Using the spin of an open shell in a 2-RDM bound: 8 electrons in 7 orbitals of the triplet [CH]ON=C with its C1–O–N–C4 dihedral at 60°

The triplet C₂H₃NO (SMILES [CH]ON=C, with its heavy atoms numbered from the left), turned about its O–N bond so that the dihedral C1–O–N–C4 is 60° (from 0°). Bond lengths in Å: O–N 1.32; N–C4 1.28. We keep 8 electrons in 7 localized ROHF/6-31G orbitals of the triplet, and freeze the other 22. Filled in the mean field: 1 = σ(O–N), 2 = p(O), 3 = π(N–C4). Half filled: 4 = sp(C1), 5 = p(C1). Empty: 6 = π*(N–C4), 7 = σ*(O–N).

H = Σ h_pq E_pq + ½ Σ (pq|rs)(E_pq E_rs − δ_qr E_ps), where E_pq = a_p†a_q + b_p†b_q, and a and b annihilate up and down electrons. Our bounds are for this finite model, defined by these rounded integrals, with h_pq = h_qp, (pq|rs) = (qp|rs) = (rs|pq) and all others zero. Repulsion integrals under 12 were replaced by their mean field. All energies are in millihartree.
h11 = −4461, h22 = −3760, h33 = −2758, h44 = −2691, h55 = −2604, h66 = −2463, h77 = −3264, h12 = −4, h13 = 8, h14 = 44, h15 = 1, h17 = −287, h23 = −79, h24 = −1, h25 = 259, h26 = 90, h34 = −3, h35 = 27, h36 = −444, h46 = 17, h47 = −57, h56 = −18, h67 = −3
(11|11) = 806, (11|22) = 600, (11|33) = 409, (11|44) = 308, (11|55) = 326, (11|66) = 417, (11|77) = 743, (22|22) = 715, (22|33) = 282, (22|44) = 353, (22|55) = 398, (22|66) = 293, (22|77) = 552, (33|33) = 497, (33|44) = 208, (33|55) = 205, (33|66) = 501, (33|77) = 449, (44|44) = 603, (44|55) = 499, (44|66) = 208, (44|77) = 286, (55|55) = 542, (55|66) = 207, (55|77) = 302, (66|66) = 527, (66|77) = 460, (77|77) = 757
(12|12) = 43, (13|13) = 15, (16|16) = 14, (17|17) = 204, (25|25) = 66, (27|27) = 25, (36|36) = 160, (37|37) = 17, (45|45) = 46, (67|67) = 21
(11|14) = −32, (11|17) = 58, (11|23) = 16, (11|25) = −105, (11|26) = −23, (11|36) = 127, (11|47) = 18, (22|17) = 162, (22|25) = −114, (22|26) = −49, (22|36) = 57, (22|46) = −16, (22|56) = 21, (33|14) = −18, (33|17) = −92, (33|25) = −29, (33|26) = 17, (33|36) = 47, (33|46) = 16, (33|47) = 16, (33|56) = −13, (44|14) = 14, (44|17) = 44, (44|25) = 53, (44|35) = −12, (44|36) = 20, (44|46) = −19, (44|47) = −20, (44|56) = 16, (55|14) = 12, (55|17) = 58, (55|25) = 54, (55|26) = −15, (55|35) = −14, (55|36) = 22, (55|46) = −16, (55|47) = −13, (55|56) = 18, (66|14) = −19, (66|17) = −89, (66|25) = −33, (66|26) = 17, (66|36) = 28, (66|46) = 16, (66|47) = 17, (66|56) = −15, (77|14) = −31, (77|23) = 16, (77|25) = −96, (77|26) = −16, (77|36) = 149, (77|47) = 24
(12|15) = −16, (12|27) = 29, (12|57) = −12, (13|16) = 13, (13|37) = −14, (13|67) = −16, (16|37) = −14, (16|67) = −15, (17|25) = −40, (17|26) = −28, (17|36) = −51, (17|46) = −14, (17|47) = −14, (17|56) = 12, (23|36) = 14, (24|45) = 12, (25|26) = 12, (25|36) = −13, (37|67) = 18

How cheaply can we narrow the window on the energy E of the lowest triplet, and how much comes from its spin alone? The variational 2-RDM (two-electron reduced density matrix) lower bound, or bootstrap, is a semidefinite program. Its unknowns are the one- and two-body moments (expectation values), and it minimizes ⟨H⟩ under conditions that the true state meets. The moments that it finds, the minimizer, need not be those of any state. They can be taken real, and averaged over spin rotations. For an open shell, averaging over rotations makes the program smaller but the bound weaker. We start with the sum rules ⟨N⟩ = 8, ⟨E_pq N⟩ = 8⟨E_pq⟩ and ⟨S²⟩ = 2, and with ⟨O†O⟩ ≥ 0 for every O that removes two electrons (the P condition), adds two (Q) or moves one (G). Our plan from the start is to take the state with Sz = S in place of the average over rotations. In the first step we compare that with some cheap conditions, and then we set a target for the gap. At each later step we try further conditions, going on to larger ones, up to a limit, if none gains much. We shortlist them by their results, and from that list keep the cheapest that meets the target, or else the cheapest that gains at least two thirds as much as the best.

For orbital 1, say, α1 = a1†a1, β1 = b1†b1, α1′ = 1 − α1, n1 = E11, m1 = 2 − n1, q1 = n1 − 1, S1 is its spin, and z1, s1 and d1 project on zero, single and double occupation. A configuration lists the number of electrons in each orbital. The upper bound comes from a trial state, here the lowest triplet eigenvector, at −16264.956. Its main configurations, with their weights rounded down, are 2221100 94.2%, 2201120 4.3%, 0221102 0.71%, 1211111 0.19%, 1121201 0.08%, 1121111 0.08%. Numbers are computed in floating point unless they are called proved. Proved bounds are rounded outwards. Unproved energies and gains can be off by 1 in their last digit, as we round them so that they add up. Working uses the printed numbers, an expectation value given without working uses the unrounded moments, and a 0 may be a small number rounded.

Step 1. P, Q and G give −16271.566, which leaves a gap of 6.610. We show a few of the moments, rounded, in units of 10⁻⁴. We mostly pick ones that differ a lot from the trial state's, or that a test below depends on.
moment | meaning | trial state | minimizer
q4 | excess electrons in sp(C1) | 0 | 641
s4 | sp(C1) singly occupied | 9997 | 9312
z3 | π(N–C4) empty | 442 | 483
S3·S4 | spin correlation of π(N–C4) and sp(C1) | 0 | 208
S3·S5 | spin correlation of π(N–C4) and p(C1) | 0 | 217
E63² | a pair from π(N–C4) to π*(N–C4) | −4089 | −4253
E61E73 | electrons from σ(O–N) to π*(N–C4) and from π(N–C4) to σ*(O–N) | 124 | 532
Against the trial state, the minimizer changes the terms of H that move no electrons by +13.87. Among the others, it saves most on moving a pair from π(N–C4) to π*(N–C4) (−2.62), then two electrons from σ(O–N) and π(N–C4) to π*(N–C4) and σ*(O–N) (−2.04), then an electron from p(O) to p(C1) (−1.89).

In this step we search separately for inequalities that involve the total spin, and reserve up to two numbered tests for them, even if other kinds of test promise more. To find the other numbered tests, we scan thousands of simple inequalities at the minimizer, and pick a few that it breaks, favouring short ones with a large estimated gain.

(1) Let T = S3 + S6, the spin of π(N–C4) and π*(N–C4), and R = S − T. They must couple to spin 1, so T·S = ½(S² + T² − R²) is 0 if T² = 0, and otherwise has these ranges: T² = ¾, −½ to 1; T² = 2, −1 to 2. So 4 T² − 3 T·S ≥ 0.
⟨T²⟩ = ⟨¾ s3 + ¾ s6 + 2 S3·S6⟩ = ¾(40) + ¾(96) + 2(−12) = 78
⟨T·R⟩ = ⟨S1·S3 + S2·S3 + S3·S4 + S3·S5 + S3·S7 + S1·S6 + S2·S6 + S4·S6 + S5·S6 + S6·S7⟩ = −15 + 0 + 208 + 217 + 13 + 14 + (−24) + 117 + 150 + (−12) = 668
With T·S = T² + T·R, ⟨4 T² − 3 T·S⟩ = ⟨T² − 3 T·R⟩ = 78 − 3(668) = −1926, which is impossible. The trial state gives 97.

(2) While π(N–C4) holds one electron, the other orbitals have spin ½ or 3/2, to make 1 in all. Then S3·S = ½(S² + S3² − (S − S3)²) is 1 or −½. So S3·S ≤ s3.
⟨S3·S⟩ = ⟨¾ s3 + S1·S3 + S2·S3 + S3·S4 + S3·S5 + S3·S6 + S3·S7⟩ = ¾(40) + (−15) + 0 + 208 + 217 + (−12) + 13 = 441
⟨s3 − S3·S⟩ = 40 − 441 = −401, which is impossible. The trial state gives 28.4.

(3) The spin of sp(C1) can couple to π(N–C4) only while that holds one electron, and S3·S4 is −¾ in a singlet and ¼ in a triplet. So S3·S4 ≤ ¼ s3.
⟨¼ s3 − S3·S4⟩ = ¼(40) − 208 = −198, which is impossible. The trial state gives 7.3.

Erdahl's T1 condition is ⟨O†O + OO†⟩ ≥ 0 for any sum O of products of three annihilators. The three-body terms cancel. T2 is like T1, but for products of a creator followed by two annihilators. Braces limit O to some orbitals. Three sets in braces give the orbitals for each of O's three factors. Doublet or quartet limits O to that spin. We can ask that a few orbitals have a positive reduced density matrix, with only the electron numbers and spins that the other orbitals can complete. Its higher moments are new unknowns, shared with any other condition on those orbitals.
A condition's cost is its number of Lagrange multipliers: one for an equation or inequality, and r(r + 1)/2 for each spin block with r rows, which makes 3724 for P, Q and G. Its least eigenvalue is that of its matrix at the current minimizer, in the moments' units, with a row for each distinct product of operators. Its gain is the rise in the bound when we add it and solve again. A density matrix has a row for each allowed state. Higher moments are chosen to make the least eigenvalue as large as possible, even where kept conditions share them.
Instead of averaging over rotations, we can take the member |ψ⟩ of the multiplet with Sz = S. Its up and down moments are then separate unknowns, the sum rules say that N↑ − 5, N↓ − 3 and S₊ = Σ a_p†b_p annihilate it, and each block has one change in Sz instead of one spin.
To search for good orbitals for a type of condition, we estimate the gains of many choices, solve with up to three of the most promising, and list the best. Other candidates may just take the orbitals of a numbered test. In all we solve with 13 conditions, and list 10.
condition | cost | least eigenvalue | gain
(1) alone | 1 | – | 0.828
(2) for every choice of orbitals | 7 | – | 1.032
density matrix of {3,4} | 15 | −99 | 0.334
(1) for every choice of orbitals | 21 | – | 1.127
(3) for every choice of orbitals | 42 | – | 1.052
quartet T1 | 630 | −22 | 0.255
T2 on {1,2,4,5,7}†{3}{2,3,5,6} | 750 | −275 | 1.508
density matrix of {1,3,6,7} | 878 | −1.2 | 2.210
quartet T2 on {1,3,4,6,7} | 1275 | −48 | 1.664
P, Q and G for Sz = S | 10675 | – | 3.755
Taking Sz = S gains most in this table, but we put a low cap on the others' cost. Adding all of T1 instead would gain 4.595 at a cost of 6958. As planned, we take Sz = S from now on, and the gap falls to 2.855. We set a target of 0.3.

Step 2. The unit is now 10⁻⁵.
moment | meaning | trial state | minimizer
d7 | σ*(O–N) doubly occupied | 789 | 955
m1n7 | holes in σ(O–N) times electrons in σ*(O–N) | 3445 | 3906
m3n7 | holes in π(N–C4) times electrons in σ*(O–N) | 388 | 1508
α5 − β5 | spin density of p(C1) | 99771 | 99533
α6 − β6 | spin density of π*(N–C4) | 126 | 325

The negative eigenvalues of the whole T1 matrix, over spin orbitals, add up to −5602 in those units, with most weight on products of the orbitals 367 (16%), 137 (9%), 167 (8%) and 136 (6%).

(4) X = β1′ + α7 − β7 takes integer values, so X(X − 1) ≥ 0.
⟨½X(X − 1)⟩ = ⟨β7 + β1′α7 − β1′β7 − α7β7⟩ = 1085 + 891 − 1059 − 955 = −38, which is impossible. The trial state gives 49. Mixing in 38/87 ≈ 44% of the trial state would repair it, so alone it can close at most that much of the gap.

(5) This tests the amplitude for moving a pair from σ(O–N) to p(O) with the T1 operators u = a1b1b7 and v = a2b2b7, writing (u,v) for ⟨u†v + vu†⟩.
(u,u) = ⟨α1β1β7 + α1′β1′β7′⟩ = ⟨β7 + α1′β1′ − α1′β7 − β1′β7⟩ = 1085 + 836 − 896 − 1059 = −34, which is already impossible
(v,v) = ⟨α2β2β7 + α2′β2′β7′⟩ = ⟨β7 + α2′β2′ − α2′β7 − β2′β7⟩ = 1085 + 96 − 92 − 171 = 918
(u,v) = ⟨a2†b2†b1a1⟩ = 215
For O = 5u − v, (O,O) = 25(−34) + 918 − 10(215) = −2082, which is impossible. The trial state gives 394.

Spin-resolved P, Q and G count only the part of O|ψ⟩ whose spin equals its Sz = M ≥ 0. With O′ = [S₊, O] and O″ = [S₊, O′], its squared norm is ⟨O†O⟩ − ⟨O′†O′⟩/(2M + 2) + ⟨O″†O″⟩/(2(2M + 2)(2M + 3)). The Brillouin conditions are ⟨[H, E_pq]⟩ = 0, which holds in any eigenstate.
We solve with 13 conditions, and list 11.
condition | cost | least eigenvalue | gain
(4) alone | 1 | – | 0.027
(5) with any coefficients | 3 | −80 | 0.082
Brillouin conditions | 21 | – | 0.000
T1 on {1,2,7} | 92 | −81 | 0.155
density matrix of {1,2,7} | 218 | – | 0.198
density matrices of all pairs | 546 | – | 0.067
T1 on {1,3,6,7} | 620 | −291 | 1.268
density matrices of {1,2,7}, {1,3,7} and {1,6,7} | 654 | – | 0.363
spin-resolved Q | 1687 | −20 | 0.014
spin-resolved P | 1687 | −9.4 | 0.001
spin-resolved G | 7301 | −52 | 0.096
Nothing comes from the Brillouin conditions, since P, Q and G are the same in any orbitals, so that no rotation of the minimizer can lower its energy. We keep T1 on {1,3,6,7}, and the gap falls to 1.587.

Step 3.
moment | meaning | trial state | minimizer
m2n7 | holes in p(O) times electrons in σ*(O–N) | 252 | 587
m3n6 | holes in π(N–C4) times electrons in π*(N–C4) | 17960 | 18399
m3n7 | holes in π(N–C4) times electrons in σ*(O–N) | 388 | 940
α5 − β5 | spin density of p(C1) | 99771 | 99561
α6 − β6 | spin density of π*(N–C4) | 126 | 291

The negative eigenvalues of T1 add up to −3203, led by 367 (11%), 267 (7%), 125 (5%) and 137 (5%). Those of T2 add up to −15668, led by 1†36 (3%), 3†26 (3%), 7†17 (3%) and 7†15 (3%).

(6) X = α1′ + α6 + β6 − α3′ − β3′ takes integer values, so X(X − 1) ≥ 0.
⟨½X(X − 1)⟩ = ⟨α3′ + β3′ − α1′α3′ − α1′β3′ + α1′α6 + α1′β6 + α3′β3′ − α3′α6 − β3′α6 − α3′β6 − β3′β6 + α6β6⟩ = 4644 + 4800 − 95 − 291 + 181 + 140 + 4459 − 4613 − 4670 − 4495 − 4620 + 4510 = −50, which is impossible. The trial state gives 99. So alone it can close at most 50/149 ≈ 34% of the gap.

(7) This tests the amplitude for moving an electron from p(O) to π(N–C4) with the T1 operators u = a1b2a7, v = a1b3a7 and w = b1a3a7.
(u,u) = ⟨α1β2α7 + α1′β2′α7′⟩ = ⟨α7 + α1′β2′ − α1′α7 − β2′α7⟩ = 1113 + 88 − 991 − 205 = 5
(v,v) = ⟨α1β3α7 + α1′β3′α7′⟩ = ⟨α7 + α1′β3′ − α1′α7 − β3′α7⟩ = 1113 + 291 − 991 − 332 = 81
(w,w) = ⟨β1α3α7 + β1′α3′α7′⟩ = ⟨α7 + β1′α3′ − β1′α7 − α3′α7⟩ = 1113 + 166 − 828 − 183 = 268
(u,v) = ⟨−b3†b2α1′ + b3†b2α7⟩ = −(−35) + (−96) = −61
(u,w) = ⟨−a3†b1†b2a1⟩ = −37
(v,w) = ⟨−a1†b3†b1a3⟩ = −112
For O = 3u + 2v + w, (O,O) = 9(5) + 4(81) + 268 + 12(−61) + 6(−37) + 4(−112) = −765, which is impossible. The trial state gives 442. So alone it can close at most 765/1207 ≈ 63% of the gap.

We solve with 17 conditions, and list 12.
condition | cost | least eigenvalue | gain
(7) alone | 1 | – | 0.019
(6) alone | 1 | – | 0.010
density matrix of {1,2,7} | 218 | – | 0.167
T1 on {1,2,3,7} | 620 | −67 | 0.155
T1 on {5,7}{1,2,3}{1,2,3} | 642 | −67 | 0.069
density matrices of {1,2,7}, {1,3,7} and {1,6,7} | 654 | – | 0.213
density matrices of {1,2,7}, {1,6,7}, {2,3,6} and {2,5,7} | 872 | – | 0.273
spin-resolved Q | 1687 | −21 | 0.020
spin-resolved P | 1687 | −4.5 | 0.000
T1 on {1,2,3,6,7} | 2660 | −109 | 0.362
T2 on {1,3,6,7}†{1,3}{1,6,7} | 4580 | −35 | 0.122
spin-resolved G | 7301 | −75 | 0.075
We keep the density matrices of {1,2,7}, {1,6,7}, {2,3,6} and {2,5,7}, and the gap falls to 1.314.

Step 4.
moment | meaning | trial state | minimizer
m1q4 | holes in σ(O–N) times excess electrons in sp(C1) | −15 | 213
m3n7 | holes in π(N–C4) times electrons in σ*(O–N) | 388 | 900
α4 − β4 | spin density of sp(C1) | 99964 | 99781
α5 − β5 | spin density of p(C1) | 99771 | 99567
E61E73 | electrons from σ(O–N) to π*(N–C4) and from π(N–C4) to σ*(O–N) | 1242 | 1923
Against the trial state, the minimizer changes the terms of H that move no electrons by +2.60. Among the others, it saves most on moving two electrons from σ(O–N) and π(N–C4) to π*(N–C4) and σ*(O–N) (−0.73), then two electrons from σ(O–N) and p(O) to π*(N–C4) and σ*(O–N) (−0.44), then a pair from p(O) to σ*(O–N) (−0.37).

The negative eigenvalues of T1 add up to −3024, led by 367 (11%), 267 (7%), 137 (4%) and 127 (4%).

(8) This tests the amplitude for moving a pair from σ(O–N) to σ*(O–N) with the T1 operators u = a1b1b4 and v = b4a7b7.
(u,u) = ⟨α1β1β4 + α1′β1′β4′⟩ = ⟨β4 + α1′β1′ − α1′β4 − β1′β4⟩ = 165 + 771 − 117 − 136 = 683
(v,v) = ⟨β4α7β7 + β4′α7′β7′⟩ = ⟨1 − β4 − α7 − β7 + β4α7 + β4β7 + α7β7⟩ = 100000 − 165 − 1084 − 1065 + 113 + 113 + 859 = 98771
(u,v) = ⟨a7†b7†b1a1⟩ = −8689
For O = 11u + v, (O,O) = 121(683) + 98771 + 22(−8689) = −9744, which is impossible. The trial state gives 2623.

We solve with 12 conditions, and list 10.
condition | cost | least eigenvalue | gain
(8) with any coefficients | 3 | −82 | 0.011
(8) for every choice of orbitals | 210 | – | 0.011
density matrices of all pairs | 546 | – | 0.000
T1 on {2,3,5,6} | 620 | −95 | 0.133
density matrices of {1,3,7}, {1,4,7}, {2,4,5} and {2,5,6} | 872 | – | 0.112
spin-resolved Q | 1687 | −20 | 0.021
spin-resolved P | 1687 | −10 | 0.001
T1 on {1,2,3,6,7} | 2660 | −96 | 0.170
T1 on {1,2,3}{1,3,6,7}{1,2,5,6,7} | 6386 | −167 | 0.371
spin-resolved G | 7301 | −69 | 0.058
We keep T1 on {1,2,3}{1,3,6,7}{1,2,5,6,7}, and the gap falls to 0.943.

Step 5. The unit is now 10⁻⁴.
moment | meaning | trial state | minimizer
s4 | sp(C1) singly occupied | 9997 | 9986
m3n7 | holes in π(N–C4) times electrons in σ*(O–N) | 39 | 77
α3 − β3 | spin density of π(N–C4) | 1 | 14
α4 − β4 | spin density of sp(C1) | 9996 | 9981
E61E73 | electrons from σ(O–N) to π*(N–C4) and from π(N–C4) to σ*(O–N) | 124 | 173

The negative eigenvalues of T1 add up to −111, led by 367 (11%), 167 (6%), 137 (4%) and 147 (4%). Those of T2 add up to −614, led by 7†17 (4%), 1†17 (4%), 7†14 (4%) and 1†36 (2%).

T2′ extends T2 by letting each of its two squares add its own single annihilators, on any of the same orbitals, to O.
We solve with 16 conditions, and list 12. From a long list like this one we also drop some at random, but never the best of all.
condition | cost | least eigenvalue | gain
density matrix of {1,4,7} | 218 | – | 0.031
T1 on {2,4,5,6} | 620 | −2.7 | 0.030
spin-resolved Q | 1687 | −0.73 | 0.007
spin-resolved P | 1687 | −0.10 | 0.000
T1 on {1,2,3,6,7} | 2660 | −0.61 | 0.008
spin-resolved G | 7301 | −1.3 | 0.026
T1 on {1,2,4,5,6,7} | 8610 | −3.7 | 0.102
T2 on {1,3,7}†{1,3,4,7}{1,4,6,7} | 10830 | −5.3 | 0.146
T1 on {4,5,7}{1,2,3,5}{1,2,4,5,6} | 12272 | −4.4 | 0.117
all of T1 | 23016 | −5.8 | 0.340
T2′ on {1,2,3,6,7} | 36960 | −9.3 | 0.274
T2′ on {1,3,5,6,7}†{1,2,3,6,7}{1,2,3,6,7} | 37706 | −8.3 | 0.338
The last addition has cut the gain of T1 on {1,2,3,6,7} from 0.170 to 0.008. We keep all of T1, and the gap falls to 0.603.

Step 6.
moment | meaning | trial state | minimizer
m2 | holes in p(O) | 35 | 42
m3n7 | holes in π(N–C4) times electrons in σ*(O–N) | 39 | 62
α3 − β3 | spin density of π(N–C4) | 1 | 9
α5 − β5 | spin density of p(C1) | 9977 | 9966
E71E63 | electrons from σ(O–N) to σ*(O–N) and from π(N–C4) to π*(N–C4) | 678 | 718

The negative eigenvalues of T2 add up to −182, led by 1†17 (7%), 7†17 (7%), 3†36 (5%) and 1†16 (3%).

We solve with 9 conditions, and list 8.
condition | cost | least eigenvalue | gain
Brillouin conditions | 21 | – | 0.001
density matrix of {1,2,3} | 218 | – | 0.000
density matrices of all pairs | 546 | – | 0.000
density matrices of {1,2,3}, {1,2,4}, {1,2,5} and {1,2,6} | 872 | – | 0.000
spin-resolved Q | 1687 | −0.15 | 0.001
spin-resolved P | 1687 | 0 | 0.000
spin-resolved G | 7301 | −0.87 | 0.015
T2′ on {1,3,5,6,7}†{1,2,3,6,7}{1,2,3,6,7} | 37706 | −3.6 | 0.207
We keep T2′ on {1,3,5,6,7}†{1,2,3,6,7}{1,2,3,6,7}, and the gap falls to 0.396.

We stop here, at our limit of six steps.

The bound falls short of the target. All three spin-resolved conditions, in place of our additions, would leave 2.748. Leaving out each addition in turn would lose 0.000, 0.001, 0.000, 0.209 and 0.207. For comparison, P, Q and G for Sz = S would leave 0.621 with all of T1 at a cost of 23016, or 0.048 with all of T2′ at a cost of 276276.

For the conditions that we kept, the Lagrange multipliers write H as a constant plus terms with nonnegative expectation values (a sum-of-squares certificate, too long to print). Rounding them and the trial state, checking in exact arithmetic and rounding the result outwards proves −16265.353 ≤ E ≤ −16264.956.
Evaluating the certificate in the trial state shows where the remaining gap is, rounded so as to add up: 0.019 in Q, 0.188 in G, 0.001 in the density matrices of {1,2,7}, {1,6,7}, {2,3,6} and {2,5,7}, 0.093 in all of T1 and 0.095 in T2′ on {1,3,5,6,7}†{1,2,3,6,7}{1,2,3,6,7}. The other conditions have under 0.001 each.